Frustrating spins 1/2 on a butterfly

All 4 sites have spin s = 1/2. H = Σ J Sᵢ·Sⱼ over 5 bonds:
J = 2 on 1–3, 1–4
J = 1 on 1–2
J = x on 2–3, 2–4
As x rises from 0, bound the first point x* at which the ground state's total spin changes.

Bounds are rounded outwards (lower ones down, upper ones up), and the intercepts and slopes of the states' lines are rounded up. Percentages come from the printed bounds.

Write H = A + xB. For x ≤ 0, Lieb–Mattis applies to the sublattices {1} and {2,3,4}, of spins 1/2 and 3×1/2 = 3/2, so S = 1. Let E be the lowest energy with S = 1, and F that of the other 2 sectors. Certified diagonalization (<0.1 s) gives, at x = 0:
S | multiplets | energy ≥ | slope ⟨B⟩ ≤
0 | 2 | −1.751 | −0.999
1 | 3 | −2.165 | 0.458
2 | 1 | 1.249 | 0.501

Split B into solvable pieces, with S(…) summing spins:
  S₂·S(3,4) ≥ −(1/2)×(1 + 1) = −1
So B ≥ −1. By Weyl, F ≥ −1.751 − x while E's state at x = 0 gives E ≤ −2.164 + 0.458x, so x* ≥ 0.413/1.458 ≥ 0.283.

E and F are concave, so they lie above their chords and below their states' lines ⟨A⟩ + x⟨B⟩. The spin holds while one of E's lines is under F's chords, and has changed once one of F's lines is under E's chords. A coarse scan first finds the spin changed at x = 0.5, so start there.
x = 0.5: E ≥ −1.944 with line −2.154 + 0.423x, and F ≥ −2.251 (S = 0) with line −1.749 − 0.999x.
  −2.164 + 0.458x minus F's chord is −0.413 at 0 and 0.316 at 0.5, so x* ≥ 0.5×0.413/0.729 ≥ 0.2832.
  S = 0's line from x = 0, −1.749 − 0.999x, minus E's chord is 0.416 at 0 and −0.3045 at 0.5, so x* ≤ 0.5×0.416/0.7205 ≤ 0.2887.
x = 0.285: E ≥ −2.0361 with line −2.1617 + 0.4413x, and F ≥ −2.0351 (S = 0) with line −1.7499 − 0.9999x.
  [0, 0.285] is safe: at worst, at 0.285, −2.0359 < −2.0351.
  −2.1617 + 0.4413x minus F's chord is −0.0008295 at 0.285 and 0.30995 at 0.5, so x* ≥ 0.285 + 0.215×0.0008295/0.3107795 ≥ 0.2855.
  −1.7499 − 0.9999x minus E's chord is 0.0012285 at 0.285 and −0.30585 at 0.5, so x* ≤ 0.285 + 0.215×0.0012285/0.3070785 ≤ 0.2859.

So 0.2855 ≤ x* ≤ 0.2859. The width is 0.14% of the lower end, and Weyl's bound reached 99.1% of that end. To first order in x, S = 0 would cross at (−1.751 + 2.165)/(0.458 + 0.999) ≈ 0.284. Classical spins start to cant near 0.400. Further diagonalization finds a ground state with S = 0 at x = 0.287, 0.5, 1, 1.5, 2, 3, 5 and 10.